N-representability conditions beyond T1 and T2: 8 electrons in 6 orbitals of CrH(CO)₅⁺ with its C11–O12 bond stretched to 1.75 Å

CrH(CO)₅⁺, octahedral at the metal, with its C11–O12 bond stretched from 1.15 to 1.75 Å. We keep 8 electrons in 6 atom-centred combinations of RHF/6-31G orbitals, and freeze the other 86. They are 1 = s(O12), 2 = s(C11), 3 = sp(C11→O12), 4 = p(O12→C11), 5 = py(O12), 6 = p(C11).

H = Σ h_pq E_pq + ½ Σ (pq|rs)(E_pq E_rs − δ_qr E_ps), where E_pq = a_p†a_q + b_p†b_q, and a and b annihilate up and down electrons. Our bounds are for this finite model, defined by these rounded integrals, with h_pq = h_qp, (pq|rs) = (qp|rs) = (rs|pq) and all others zero. Repulsion integrals under 4 were replaced by their mean field. All energies are in millihartree.
h11 = −4724, h22 = −3480, h33 = −3586, h44 = −4299, h55 = −4097, h66 = −3109, h12 = 28, h13 = −145, h14 = −323, h23 = −259, h24 = −19, h25 = 1, h34 = −155, h35 = −1, h46 = −1, h56 = −12
(11|11) = 808, (11|22) = 240, (11|33) = 329, (11|44) = 779, (11|55) = 761, (11|66) = 259, (22|22) = 617, (22|33) = 542, (22|44) = 265, (22|55) = 245, (22|66) = 538, (33|33) = 689, (33|44) = 382, (33|55) = 336, (33|66) = 546, (44|44) = 867, (44|55) = 738, (44|66) = 288, (55|55) = 785, (55|66) = 267, (66|66) = 558
(13|13) = 5, (14|14) = 145, (15|15) = 153, (23|23) = 80, (26|26) = 90, (34|34) = 9, (36|36) = 44, (45|45) = 45
(11|12) = −10, (11|13) = 24, (11|14) = −23, (11|23) = 46, (11|24) = −22, (11|34) = −25, (11|56) = −8, (22|13) = −27, (22|14) = 36, (22|23) = −47, (22|24) = 15, (22|34) = −5, (22|56) = −9, (33|12) = −8, (33|13) = −26, (33|14) = 64, (33|23) = 64, (33|24) = 9, (33|34) = 9, (44|12) = −13, (44|13) = 18, (44|14) = 61, (44|23) = 57, (44|24) = −24, (44|34) = −18, (44|56) = −5, (55|12) = −11, (55|13) = 19, (55|14) = 24, (55|23) = 47, (55|24) = −20, (55|34) = −19, (55|56) = −7, (66|12) = −5, (66|13) = −24, (66|14) = 41, (66|23) = 21, (66|24) = 9, (66|26) = 4, (66|56) = −7
(12|14) = −7, (12|23) = −8, (13|14) = −12, (14|23) = 13, (14|34) = 14, (15|16) = −4, (15|26) = 9, (15|35) = 7, (15|36) = 10, (15|45) = 22, (15|46) = 4, (16|26) = −4, (16|36) = −4, (23|24) = −5, (23|34) = 8, (23|56) = 4, (26|35) = 4, (26|36) = 34, (26|45) = 5, (35|36) = 4, (36|45) = 7

We want a narrow window on the energy E of the lowest singlet. What should we reach for if even the three-index conditions T1 and T2 aren't enough? The variational 2-RDM (two-electron reduced density matrix) lower bound, or bootstrap, is a semidefinite program. Its unknowns are the one- and two-body moments (expectation values), and it minimizes ⟨H⟩ under conditions that the true state meets. The moments that it finds, the minimizer, need not be those of any state. They can be taken real, and averaged over spin rotations. We start with the sum rules ⟨N⟩ = 8, ⟨E_pq N⟩ = 8⟨E_pq⟩ and ⟨S²⟩ = 0, and with ⟨O†O⟩ ≥ 0 for every O that removes two electrons (the P condition), adds two (Q) or moves one (G). Once we have added the three-index conditions, we set a target for the gap. At each step we try several further conditions, and keep the cheapest that meets the target, or else the cheapest that gains at least half as much as the best.

For orbital 1, say, n1 = E11, m1 = 2 − n1, q1 = n1 − 1, S1 is its spin, and s1 projects on single occupation. A configuration lists the number of electrons in each orbital. The upper bound comes from a trial state, here the lowest singlet eigenvector, at −20035.681. Its main configurations, with their weights rounded down, are 221111 43.8%, 221120 17.7%, 220211 17.2%, 222020 10.9%, 222011 4.5%, 220220 1.8%. Numbers are computed in floating point unless they are called proved. Proved bounds are rounded outwards. Unproved energies and gains can be off by 1 in their last digit, as we round them so that they add up. Working uses the printed numbers, an expectation value given without working uses the unrounded moments, and a 0 may be a small number rounded.

P, Q and G give −20046.823, which leaves a gap of 11.142. We show a few of the moments, rounded, in units of 10⁻⁴. We mostly pick ones that differ a lot from the trial state's.
moment | meaning | trial state | minimizer
m2 | holes in s(C11) | 109 | 161
q4 | excess electrons in p(O12→C11) | 543 | 612
q3q5 | excess electrons in sp(C11→O12) times excess electrons in py(O12) | 1063 | 1269
q4q5 | excess electrons in p(O12→C11) times excess electrons in py(O12) | −1027 | −1198
q4q6 | excess electrons in p(O12→C11) times excess electrons in p(C11) | 992 | 1224
E32 | an electron from s(C11) to sp(C11→O12) | −533 | −474
E62² | a pair from s(C11) to p(C11) | −482 | −624
Against the trial state, the minimizer changes the terms of H that move no electrons by −13.80. Among the others, it saves most on moving an electron from s(C11) to sp(C11→O12) (−1.53), then a pair from s(C11) to p(C11) (−1.27), then an electron from s(O12) to p(O12→C11) (−1.00).

Erdahl's T1 condition is ⟨O†O + OO†⟩ ≥ 0 for any sum O of products of three annihilators. The three-body terms cancel. T2 is like T1, but for products of a creator followed by two annihilators. The negative eigenvalues of the whole T1 matrix, over spin orbitals, add up to −1101 in those units, with most weight on products of the orbitals 466 (13%), 355 (12%), 366 (6%) and 446 (6%). Those of T2 add up to −8775, led by 5†46 (6%), 6†35 (6%), 6†56 (3%) and 5†56 (3%).

T2′ extends T2 by letting each of its two squares add its own single annihilators, on any of the same orbitals, to O.
Adding all of T1, which costs 2695, leaves 8.116. Adding all of T2′ as well, which costs 30201, leaves 2.537.

Step 1. Together they give −20038.218, which leaves a gap of 2.537. We set a target of 0.15.
moment | meaning | trial state | minimizer
s3 | sp(C11→O12) singly occupied | 6297 | 6408
s4 | p(O12→C11) singly occupied | 6331 | 6449
S5·S6 | spin correlation of py(O12) and p(C11) | −4876 | −4791
E41 | an electron from s(O12) to p(O12→C11) | −469 | −424
E62² | a pair from s(C11) to p(C11) | −482 | −516
Against the trial state, the minimizer changes the terms of H that move no electrons by −7.05. Among the others, it saves most on moving an electron from s(O12) to p(O12→C11) (−0.66), then a pair from s(C11) to p(C11) (−0.31).

We can ask that a few orbitals have a positive reduced density matrix, with only the electron numbers and spins that the other orbitals can complete. Its higher moments are new unknowns, shared with any other condition on those orbitals.
A condition's cost is its number of Lagrange multipliers: one for an equation or inequality, and r(r + 1)/2 for each spin block with r rows, which makes 2034 for P, Q and G. Its least eigenvalue is that of its matrix at the current minimizer, in the moments' units, with a row for each distinct product of operators. Its gain is the rise in the bound when we add it and solve again. A density matrix has a row for each allowed state. Higher moments are chosen to make the least eigenvalue as large as possible, even where kept conditions share them.
To search for good orbitals for a type and size of condition, we find its least eigenvalue on up to 20 sets, and try those where it is lowest.
condition | cost | least eigenvalue | gain
density matrix of {3,4,5} | 91 | −3.2 | 0.787
density matrix of {1,3,4,5} | 507 | −2.2 | 1.600
density matrix of {2,3,4,5} | 507 | −2.0 | 1.040
density matrix of {3,4,5,6} | 507 | −2.6 | 1.323
density matrices of all triples | 1820 | −4.8 | 1.111
We keep the density matrix of {1,3,4,5}, and the gap falls to 0.937.

Step 2.
moment | meaning | trial state | minimizer
q3 | excess electrons in sp(C11→O12) | −369 | −382
s3 | sp(C11→O12) singly occupied | 6297 | 6323
s4 | p(O12→C11) singly occupied | 6331 | 6364
E32 | an electron from s(C11) to sp(C11→O12) | −533 | −510
E65 | an electron from py(O12) to p(C11) | 7238 | 7260

The Brillouin conditions are ⟨[H, E_pq]⟩ = 0, which holds in any eigenstate.
condition | cost | least eigenvalue | gain
Brillouin conditions | 15 | – | 0.024
density matrix of {1,2,3} | 91 | 0 | 0.000
density matrix of {1,4,5,6} | 507 | −0.44 | 0.334
density matrix of {2,4,5,6} | 507 | −0.24 | 0.374
density matrix of {3,4,5,6} | 507 | −0.72 | 0.378
We keep the density matrix of {3,4,5,6}, and the gap falls to 0.559.

Step 3.
moment | meaning | trial state | minimizer
s6 | p(C11) singly occupied | 6646 | 6626
S4·S5 | spin correlation of p(O12→C11) and py(O12) | 526 | 518
S5·S6 | spin correlation of py(O12) and p(C11) | −4876 | −4859
E32 | an electron from s(C11) to sp(C11→O12) | −533 | −511
E42 | an electron from s(C11) to p(O12→C11) | 576 | 587

condition | cost | least eigenvalue | gain
density matrix of {1,2,3} | 91 | 0.01 | 0.000
density matrix of {2,3,4,5} | 507 | −0.09 | 0.179
density matrix of {2,3,4,6} | 507 | −0.13 | 0.159
density matrix of {2,3,5,6} | 507 | −0.19 | 0.108
density matrix of {2,4,5,6} | 507 | −0.03 | 0.076
We keep the density matrix of {2,3,4,5}, and the gap falls to 0.380.

Step 4.
moment | meaning | trial state | minimizer
q3 | excess electrons in sp(C11→O12) | −369 | −357
S4·S5 | spin correlation of p(O12→C11) and py(O12) | 526 | 520
S5·S6 | spin correlation of py(O12) and p(C11) | −4876 | −4864
E41 | an electron from s(O12) to p(O12→C11) | −469 | −439
E65 | an electron from py(O12) to p(C11) | 7238 | 7259
Against the trial state, the minimizer changes the terms of H that move no electrons by +0.01. Among the others, it saves most on moving an electron from s(O12) to p(O12→C11) (−0.64), then an electron from py(O12) to p(C11) (−0.23), then an electron from s(C11) to p(O12→C11) (−0.21).

condition | cost | least eigenvalue | gain
density matrix of {2,3,6} | 91 | 0.01 | 0.000
density matrix of {1,4,5,6} | 507 | −0.02 | 0.038
density matrix of {2,3,4,6} | 507 | −0.02 | 0.045
density matrix of {2,3,5,6} | 507 | −0.10 | 0.077
We keep the density matrix of {2,3,5,6}, and the gap falls to 0.303.

We stop here, at our limit of four steps.

These four additions cost 2028, and fall short of the target. Leaving out each addition in turn would lose 0.598, 0.193, 0.148 and 0.077. With our additions but without T2′, the gap would be 1.286.

For the conditions that we kept, the Lagrange multipliers write H as a constant plus terms with nonnegative expectation values (a sum-of-squares certificate, too long to print). Rounding them and the trial state, checking in exact arithmetic and rounding the result outwards proves −20035.985 ≤ E ≤ −20035.680.
Evaluating the certificate in the trial state shows where the remaining gap is, rounded so as to add up: 0.004 in Q, 0.128 in all of T2′, 0.041 in the density matrix of {1,3,4,5}, 0.071 in the density matrix of {3,4,5,6}, 0.040 in the density matrix of {2,3,4,5} and 0.019 in the density matrix of {2,3,5,6}. The other conditions have under 0.001 each.